6 + 5 + 2 unequal charges on the sphere S³ with the Gaussian core exp(−3r²)

13 classical particles lie on the unit sphere in ℝ⁴: 6 of kind A with charge q = 1, 5 of kind B with charge q = 2 and 2 of kind C with charge q = 4. A pair at chord distance r has the energy qq′ times exp(−3r²). Enclose the lowest total energy E₀.

Bounds are rounded outwards (lower ones down, upper ones up). Unless stated otherwise, gaps come from the printed bounds.

With t = x·y = 1 − r²/2, two unit charges have f(t) = exp(6t − 6). The zonal polynomials of S³ are P₁ = t, P₂ = (4t² − 1)/3, P₃ = 2t³ − t, P₄ = (16t⁴ − 12t² + 1)/5, … By the addition theorem, Σ_ij z_i z_j P_k(t_ij) ≥ 0 for any weights z.

First take z = q. Then any h = Σ c_k P_k ≤ f with c₁, c₂, … ≥ 0 gives E₀ ≥ [576c₀ − 58h(1)]/2, as Σq = 24 and Σq² = 58. That is the Delsarte–Yudin problem for M = 288/29 ≈ 9.931 equal particles. If their low multipoles vanished, a particle's partners would have Σ t^j = M⟨t^j⟩ − 1, with the uniform average ⟨t^j⟩, that is −1, 1.4828, −1, 0.2414, … The best h of degree m touches f at the nodes t of their Gauss or Radau rule, with weights w, and proves 29 Σ w f. The table uses the unrounded t and w.
m | t (w) | f(t) | lower bound
1 | −0.112 (8.93) | 0.001266 | 0.32
2 | −1 (1.46), 0.061 (7.48) | 6.144×10⁻⁶, 0.003571 | 0.774
3 | −0.741 (2.5), 0.132 (6.43) | 2.914×10⁻⁵, 0.005479 | 1.024

A single h touches f at the same t for all pairs, whatever their charges. Instead give pairs of the kinds a and b their own h_ab = c_ab + Σ G_k[a, b] P_k ≤ f. If the matrices G_k are positive semidefinite, each multipole term T_k = ½ Σ_ij q_i q_j G_k[a_i, a_j] P_k(t_ij) is nonnegative, and E is a constant plus Σ_pairs qq′(f − h_ab) + Σ T_k. A certificate of degree 3, checked in interval arithmetic, is
h_AA = 0.023166 + 0.07616 P₁ + 0.08601 P₂ + 0.05878 P₃
h_AB = 0.019354 + 0.05653 P₁ + 0.06061 P₂ + 0.0341 P₃
h_AC = 0.01444 + 0.03839 P₁ + 0.03794 P₂ + 0.01817 P₃
h_BB = 0.015451 + 0.04197 P₁ + 0.04276 P₂ + 0.0198 P₃
h_BC = 0.011242 + 0.02849 P₁ + 0.02674 P₂ + 0.01055 P₃
h_CC = 0.008042 + 0.01936 P₁ + 0.01674 P₂ + 0.00563 P₃
The G_k pass an exact positivity test, with determinants 5.0×10⁻¹², 1.6×10⁻¹¹, 9.0×10⁻¹². The constant is qq′c_ab for each pair, less ½q² Σ_k G_k[a, a] for each particle:
E₀ ≥ 15 × 0.023166 + 60 × 0.019354 + 48 × 0.01444 + 40 × 0.015451 + 80 × 0.011242 + 16 × 0.008042 − 3 × 0.22095 − 10 × 0.10453 − 16 × 0.04173 = 1.472092.

Semidefinite programs give the best certificates. The middle columns are the dual optimum's nearest shell with at least 0.05 partners, as t (partners), and are uncertified.
degree | A around A | A around B | A around C | B around B | B around C | C around C | lower bound | seconds
1 | −0.015 (5) | −0.054 (6) | −0.109 (6) | −0.093 (4) | −0.147 (5) | −0.202 (1) | 0.35 | 0.09
2 | 0.213 (4.38) | 0.152 (5.25) | 0.07 (3.82) | 0.092 (2.75) | 0.01 (4.89) | −0.072 (1) | 0.907 | 0.1
3 | 0.403 (3.39) | 0.297 (2.59) | 0.164 (5.12) | 0.203 (3.8) | 0.08 (2.88) | −0.03 (0.88) | 1.473 | 0.1
4 | 0.398 (2.94) | 0.293 (3.86) | 0.176 (3.17) | 0.2 (2) | 0.089 (4.67) | −0.013 (0.49) | 1.475 | 0.2
7 | 0.4 (3.02) | 0.294 (3.78) | 0.175 (3.17) | 0.198 (2.05) | 0.087 (4.74) | −0.013 (0.45) | 1.475 | 0.3
14 | 0.4 (3.02) | 0.294 (3.78) | 0.175 (3.17) | 0.198 (2.04) | 0.087 (4.74) | −0.013 (0.45) | 1.475 | 0.5

The best of 800 numerical descents has its nearest pairs in these ranges (up to four in a row).
pairs | t (partners) | energy of all such pairs
A around A | 0.47 (0.67), 0.4 to 0.38 (1.67), 0.32 (0.33), −0.04 (0.33) | 0.2315
A around B | 0.39 to 0.29 (3.4), −0.14 (0.4), −0.31 to −0.32 (0.6), −0.55 to −0.69 (1.4) | 0.6336
A around C | 0.25 to 0.24 (2), 0.17 (1), −0.56 to −0.58 (2), −0.77 (1) | 0.2287
B around B | 0.27 (0.4), 0.16 to 0.12 (2), −0.54 (0.8), −0.75 to −0.78 (0.8) | 0.1671
B around C | 0.13 to 0.06 (4), −0.82 (1) | 0.2778
C around C | −0.001 (1) | 0.0394
So 1.475 ≤ E₀ ≤ 1.579. Relative to the upper bound, the gap is 35% with a single h of degree 3, and with matrices 78% at degree 1, 43% at 2, 6.7% at 3, 6.6% at 4, 6.6% at 7 and 6.6% at 14.

From unrounded values, the last gap comes from f − h on AB pairs (35%), f − h on AA pairs (13%), f − h on AC pairs (11%), T₄ (9%) and other terms, each no larger (32% in all). In the degree-14 certificate, the top eigenvectors of G₁, G₂, …, times the charges, weight a C 2.02, 1.75, 1.16, −0.25 times as much as an A, against the charge ratio 4.